Bounds along a uniform stretch of Li₂H₂⁶⁺ (line)

Two electrons move in the continuum around fixed nuclei: Li(1), Li(2), H(1) and H(2) lie on a line in that order, with spacing R. In atomic units Ĥ = h₁ + h₂ + 1/r₁₂ + 17/R, with h = −∇²/2 − 3/r_Li(1) − 3/r_Li(2) − 1/r_H(1) − 1/r_H(2), and the last term of Ĥ is the Coulomb energy among the centres. The point group is C∞v, of whose rotations about the z axis only multiples of 45° are used to sort the states. Enclose the lowest singlet and triplet at R = 0.8, 1.25 and 2, and the two-electron levels between those sizes.

Bounds are rounded outwards (lower ones down, upper ones up), with a²L rounded down and the tangents' coefficients up. Gaps come from the printed numbers.

Certified lower bounds on the lowest few levels of h are:

R | 1σ | 2σ | 3σ | 1π
0.8 | −10.584 | −7.766 | −5.081 | −4.954
1.25 | −8.346 | −7.199 | −4.289 | −4.086
2 | −6.784 | −6.411 | −3.440 | −3.230

The electrons' repulsion is positive, so filling those levels gives a lower bound, called bare. Bazley's bound restores part of the repulsion, by the Cauchy–Schwarz inequality 1/r₁₂ ≥ (Q r₁₂ Q)⁻¹ on a set Q of orbital pairs. Correlated Gaussians give the upper bound. If that lies below Bazley's bound ρ on the next level of the same symmetry (or a later one, if several are treated together), their residual, weighted by the inverse kinetic energy, gives a third lower bound (Temple and Lehmann). The lowest singlet has no node and so is totally symmetric, while for other spins the lower bounds are taken over every symmetry and Gaussians are tried in the likeliest. The leading configurations' weights are uncertified. These first tables omit the Coulomb energy among the centres, and give in brackets the gap to the upper bound as a share of the trial function's mean electron repulsion W.

R | lowest singlet found | W | bare | Bazley | ρ | best enclosure
0.8 | ¹Σ⁺ (1σ)² 98% | 1.596 | −21.168 | −19.559 (6.3%) | −16.672 | [−19.4591831, −19.4591264] (0.0036%)
1.25 | ¹Σ⁺ (1σ)² 91%, 1σ 2σ 4% | 1.126 | −16.692 | −15.450 (5.6%) | −14.051 | [−15.3875729, −15.3874746] (0.0087%)
2 | ¹Σ⁺ 1σ 2σ 69%, (1σ)² 23% | 0.542 | −13.568 | −12.718 (2.7%) | −11.926 | [−12.7033384, −12.7032684] (0.013%)

R | lowest triplet found | W | bare | Bazley | ρ | best enclosure
0.8 | ³Σ⁺ 1σ 2σ over 99% | 1.032 | −18.350 | −17.309 (2.0%) | −14.896 | [−17.2880147, −17.2879223] (0.0090%)
1.25 | ³Σ⁺ 1σ 2σ over 99% | 0.786 | −15.545 | −14.756 (2.1%) | −12.009 | [−14.7392593, −14.7392276] (0.0040%)
2 | ³Σ⁺ 1σ 2σ over 99% | 0.509 | −13.195 | −12.684 (2.3%) | −9.589 | [−12.67227906, −12.67227032] (0.0017%)

R | triplet − singlet with Bazley's bounds | with the best
0.8 | [2.1501264, 2.2710777] | [2.1711117, 2.1712608]
1.25 | [0.6314746, 0.7107724] | [0.6482153, 0.6483453]
2 | [0.0192684, 0.04572968] | [0.03098934, 0.03106808]

Scaling lengths by R turns R²Ĥ into a kinetic energy plus R times a fixed potential, so for the total energy R²E is concave. At each size a, adding the centres' unrounded energy gives totals L ≤ E ≤ U. Chords of a²L bound R²E from below, and the trial function, of kinetic energy T, gives the tangent a²T + a(U − T)R from above. U is raised by 0.0001, which covers the rounding of T for R ≥ a/2.

a | singlet [L, U] | T | a²L | tangent | halfway to the next size
0.8 | [1.7908, 1.7910] | 8.9662 | 1.1461 | 5.7384 − 5.7401R | E(1.025) ∈ [−0.79, −0.13]
1.25 | [−1.7876, −1.7873] | 7.7805 | −2.7932 | 12.1571 − 11.9597R | E(1.625) ∈ [−3.72, −2.75]
2 | [−4.2034, −4.2031] | 8.7572 | −16.8136 | 35.0288 − 25.9206R | —

a | triplet [L, U] | T | a²L | tangent | halfway to the next size
0.8 | [3.9619, 3.9622] | 10.9033 | 2.5356 | 6.9782 − 5.5528R | E(1.025) ∈ [0.35, 1.20]
1.25 | [−1.1393, −1.1391] | 9.6456 | −1.7802 | 15.0713 − 13.4808R | E(1.625) ∈ [−3.50, −2.58]
2 | [−4.1723, −4.1721] | 9.0235 | −16.6892 | 36.0940 − 26.3912R | —